Magnetization steps of spins 1/2 on a cuboctahedron with capped triangles

All 20 sites have spin s = 1/2. H = Σ J Sᵢ·Sⱼ over 48 bonds:
J = 3 on the path 1–2–…–10, the path 15–16–…–19, 1–13, 1–14, 3–19, 5–11, 7–20, 9–15, 10–12, 11–12, 12–13, 14–16, 18–20
J = 1 on 2–4, 2–13, 2–14, 2–19, 4–6, 4–11, 4–19, 6–8, 6–11, 6–20, 8–10, 8–15, 8–20, 10–11, 10–13, 10–15, 11–13, 13–14, 14–15, 14–17, 15–17, 17–19, 17–20, 19–20
Bound the lowest energy E(S) of each total spin. With M the total Sᶻ, which M are provably the ground state's in H − hM?

Bounds on E(S) are rounded outwards (lower ones down, upper ones up). Gaps, steps and percentages come from the printed numbers.

The polarized state has E(10) = 24×0.75 + 24×0.25 = 24. A magnon Σ uᵢS⁻ᵢ lowers this by ε if εuᵢ = Σⱼ J sⱼ(uᵢ − uⱼ). Here Σⱼ J sⱼ is 4.5 on {1,3,5,7,9,12,16,18} and 5 on {2,4,6,8,10,11,13,14,15,17,19,20}, which leads to ε(ε − 9/2)(ε − 6)⁵(ε − 15/2)(ε² − (17/2)ε + 9)³(ε² − (19/2)ε + 18)³ = 0. The largest ε is 7.5. Magnons are bosons whose hard cores and SᶻSᶻ repulsion (J > 0) only raise the energy, so E(10 − k) ≥ 24 − 7.5k, and ε is the saturation field. A mode with this ε has u = 3 on {1,3,5,7,9,12,16,18} and −2 on {2,4,6,8,10,11,13,14,15,17,19,20}.

For S = 4, split H − (22/3)M into solvable pieces and their symmetry images, whose minima add up to a lower bound. S(A) sums the spins on the sites A, and a ⊗ b → c gives the sizes of two spins and of their sum. M′ is a piece's own M:
  (4/3) S₁·S₂ − (4/3)M′ is least at 1/2 ⊗ 1/2 → 0: (4/3)×(−3/4) − (4/3)×0 = −1 [24 images]
  (1/3) S(1,2,13)² − M′ is least at spin 1/2: (1/3)×(3/4) − 1×(1/2) = −1/4 [24 images]
  (1/6) S(1,2,13,14)² − (1/3)M′ is least at spin 0: (1/6)×0 − (1/3)×0 = 0 [8 images]
Bonds in several pieces get their full J: 4/3 + 2×2/3 + 1/3 = 3 on 1–2; 2/3 + 1/3 = 1 on 2–4 (and bonds equivalent by symmetry). The pieces' fields total 3×4/3 + 3×1 + 1/3 = 22/3 on 1, 3, 5, 7, 9, 12, 16, 18; 2×4/3 + 4×1 + 2×1/3 = 22/3 on 2, 4, 6, 8, 10, 11, 13, 14, 15, 17, 19, 20. Subtract the squares' s(s+1) terms, 22. The sum is −24×1 − 24×1/4 − 22 = −52, so at M = S, E(S) ≥ −52 + (22/3)S.

A moment bound minimizes ⟨H⟩ requiring only ⟨O†O⟩ ≥ 0 for spin polynomials O of a given degree (at degree 3, scalars and vectors on connected sites), and that S² acts as S(S+1) in the moments used. From degree 2 it also uses two facts about a sector's lowest state: ⟨[H, Sᵢ·Sⱼ×Sₖ]⟩ = 0, and ⟨[O, [H, O]]⟩ ≥ 0 for O = Σ c Sᵢ·Sⱼ. At S = 4 the sizes are 10 (<0.1 s), 375 (1 s) and 2133 (12 s) moments. Certified bounds on E(S), with the pieces retuned for each S:
S | multiplets | magnons ≥ | pieces ≥ | degree 1 ≥ | degree 2 ≥ | degree 3 ≥ | trial ≤
9 | 19 | 16.500 | 16.125 | −6.751 | 16.104 | 16.499 | 16.500
8 | 170 | 9.000 | 8.250 | −13.501 | 8.322 | 9.042 | 9.128
7 | 950 | 1.500 | 0.375 | −19.501 | 0.945 | 1.780 | 1.975
6 | 3705 | −6.000 | −7.500 | −24.751 | −5.977 | −5.184 | −4.914
5 | 10,659 | −13.500 | −15.334 | −29.251 | −12.268 | −11.440 | −10.942
4 | 23,256 | −21.000 | −22.667 | −33.001 | −17.431 | −16.850 | −16.366
3 | 38,760 | −28.500 | −28.000 | −36.001 | −21.246 | −20.928 | −20.620
2 | 48,450 | −36.000 | −28.000 | −35.909 | −23.697 | −23.480 | −23.384
1 | 41,990 | −43.500 | −28.000 | −35.640 | −24.091 | −23.451 | −23.130
0 | 16,796 | −51.000 | −28.000 | −35.095 | −24.100 | −23.387 | −23.058

Relative to the spectrum's width, about 24 + 23.384 = 47.384, the worst gaps to the trial energies are 59% for magnons (at S = 0), 16% for pieces (at S = 3), 49% for degree 1 (at S = 9), 2.8% for degree 2 (at S = 5) and 1.1% for degree 3 (at S = 5).

M = S is lowest wherever its trial energy − hS is below the lower bound − hS′ of every other spin S′. That proves these steps below saturation:
  M = 2 between h = −23.384 + 23.451 = 0.067 and −20.928 + 23.384 = 2.456
  M = 3 between h = −20.62 + 23.48 = 2.86 and −16.85 + 20.62 = 3.77
  M = 4 between h = −16.366 + 20.928 = 4.562 and −11.44 + 16.366 = 4.926
  M = 6 between h = −4.914 + 11.44 = 6.526 and 1.78 + 4.914 = 6.694
  M = 8 between h = 9.128 − 1.78 = 7.348 and 16.5 − 9.128 = 7.372
  M = 9 between h = 16.5 − 9.042 = 7.458 and 24 − 16.5 = 7.5
The widest of these, at 1/5 of the full M, spans 32% of the saturation field. The table leaves M = 0, 1, 5 and 7 undecided.